A dilute three-dimensional Bose gas with three repulsive steps

Spinless bosons fill space, with ħ = mass = 1 and a pair potential v(r) that is 100 up to r = 0.1, 36 up to r = 0.6, 0.25 up to r = 1 and 0 beyond. We bound the ground-state energy per particle, e, in the thermodynamic limit, at the densities n = 0.0001, n = 5×10⁻⁷, n = 2×10⁻¹¹ and n = 10⁻¹⁶.

Bounds on e are rounded outwards (lower ones down, upper ones up), and the gaps between them come from the printed numbers. Each k² is rounded down.

Solve ∇²f = vf outwards, with sinh(κr)/r and cosh(κr)/r, κ = √v: κ = 10 gives f′/f = 3.130 at r = 0.1, κ = 6 gives f′/f = 4.344 at r = 0.6 and κ = 0.5 gives f′/f = 0.81144 at r = 1. Matching 1 − a/r gives the scattering length a = 0.81144/1.81144 = 0.44795. Energies marked * are in units of the dilute limit, 2πna. The mean field would give e* ≤ 5.980.

Dyson's lemma. If −∇²f + vf = k²f has f > 0 and f′ ≥ 0 up to R, then integrating along rays in the other particles' Voronoi cells gives H ≥ k²X/2, where X counts the particles with a neighbour within R. The others form a packing, so their share is at most √2/(nR³) (Hales), and e ≥ k²(1 − share)/2.

From above, take such an f with f′(b) just above 0, scaled to 1 from b on. Its product over pairs has e = (n/2)∫g(v − ½∇²ln f) (Jackson–Feenberg). The bracket is nonnegative, and as f ≤ 1 the pair distribution obeys g ≤ f²/(1 − h)², with h = n∫(1 − f²). So e ≤ e₂/(1 − h)², where e₂ = (n/2)∫(f′² + vf²).

Quantity | n = 0.0001 | n = 5×10⁻⁷ | n = 2×10⁻¹¹ | n = 10⁻¹⁶
na³ | 8.99×10⁻⁶ | 4.49×10⁻⁸ | 1.80×10⁻¹² | 8.99×10⁻¹⁸
R | 30 | 180 | 5500 | 320000
k² | 0.0000511 | 2.31×10⁻⁷ | 8.07×10⁻¹² | 4.1×10⁻¹⁷
packed share | 0.524 | 0.485 | 0.425 | 0.43158
e* ≥ | 0.0432 | 0.0422 | 0.0412 | 0.0414
b | 10 | 60 | 2000 | 100000
h | 0.01157 | 0.00204 | 0.0000901 | 1.13×10⁻⁶
e₂* | 1.05622 | 1.0090 | 1.0003 | 1.0000
e* ≤ | 1.0811 | 1.0132 | 1.0005 | 1.0001

Cells (Lieb–Yngvason). In Neumann cells of side ℓ, keep a share η of the kinetic energy, with gap Δ = ηπ²/(2ℓ²), and turn the rest into UX, with U = (1 − η)k²/2. In the constant state |0⟩ of p particles, let q be the chance that a pair is within R, and q₀ ≤ 1 its value without walls. Then ⟨X⟩ ≥ x = p(q/q₀)(1 − (1 − q₀)^(p−1)), and counting pairs gives ⟨X²⟩/⟨X⟩ ≤ w = min(p, p(p − 1)q[2 + (p − 2)(4q₀ + (p − 3)q)]/x). Since X ≥ X|0⟩⟨0|X/⟨X⟩, the cell's energy Eₚ is at least the smaller root of E² − (Δ + Uw)E + ΔUx, and E₁ = 0. If Eₚ ≥ μp − c up to a p at which Eₚ ≥ μp, superadditivity extends that to all p, and e ≥ μ − c/(nℓ³). The tables show a few p, and their x, w and Eₚ* use unrounded inputs.

n = 0.0001: ℓ = 28, R = 12, k² = 0.000832 and η = 0.29 give Δ* = 6.49, U* = 1.05 and q = 0.1929. Take μ* = 0.3159.
p | 2 | 4 | 6
x | 0.3857 | 1.635 | 3.035
w | 2.000 | 4.000 | 6.000
Eₚ* | 0.3175 | 1.170 | 1.897
Eₚ* − μ*p | −0.3143 | −0.0936 | 0.0016
The worst of all p ≤ 6 is p = 1, so e* ≥ 0.3159 − 0.3159/2.1952, which certifies 0.171.

n = 5×10⁻⁷: ℓ = 200, R = 53, k² = 0.00000916 and η = 0.28 give Δ* = 24.5, U* = 2.34 and q = 0.05675. Take μ* = 0.5543.
p | 2 | 3 | 10 | 16
x | 0.1135 | 0.3272 | 3.773 | 8.200
w | 2.000 | 2.406 | 10.00 | 16.00
Eₚ* | 0.2250 | 0.6370 | 5.056 | 8.871
Eₚ* − μ*p | −0.8836 | −1.0259 | −0.487 | 0.0022
The worst of all p ≤ 16 is p = 3, so e* ≥ 0.5543 − 1.0259/4, which certifies 0.297.

n = 2×10⁻¹¹: ℓ = 9000, R = 1100, k² = 1.01×10⁻⁹ and η = 0.13 give Δ* = 141, U* = 7.80 and q = 0.006639. Take μ* = 1.165.
p | 2 | 7 | 15 | 29 | 43
x | 0.01328 | 0.2736 | 1.327 | 4.870 | 10.29
w | 2.000 | 2.330 | 3.607 | 8.288 | 16.48
Eₚ* | 0.09334 | 1.914 | 9.123 | 30.59 | 51.98
Eₚ* − μ*p | −2.23666 | −6.241 | −8.352 | −3.195 | 1.885
The worst of all p ≤ 43 is p = 15, so e* ≥ 1.165 − 8.352/14.58, which certifies 0.592.

n = 10⁻¹⁶: ℓ = 860000, R = 46000, k² = 1.38×10⁻¹⁴ and η = 0.046 give Δ* = 1090, U* = 23.4 and q = 0.0006031. Take μ* = 1.634.
p | 2 | 31 | 63 | 157 | 250
x | 0.001206 | 0.5557 | 2.310 | 14.06 | 34.71
w | 2.000 | 2.588 | 4.450 | 17.64 | 42.81
Eₚ* | 0.02705 | 12.45 | 51.55 | 297.5 | 589.2
Eₚ* − μ*p | −3.24095 | −38.204 | −51.392 | 40.962 | 180.7
The worst of all p ≤ 250 is p = 63, so e* ≥ 1.634 − 51.392/63.6056, which certifies 0.826.

Result | n = 0.0001 | n = 5×10⁻⁷ | n = 2×10⁻¹¹ | n = 10⁻¹⁶
e* ≥, cells reoptimized for Temple's Ux(Δ − Uw)/(Δ − Ux) | 0.151 | 0.266 | 0.580 | 0.821
best gap/upper bound | 84% | 71% | 41% | 17%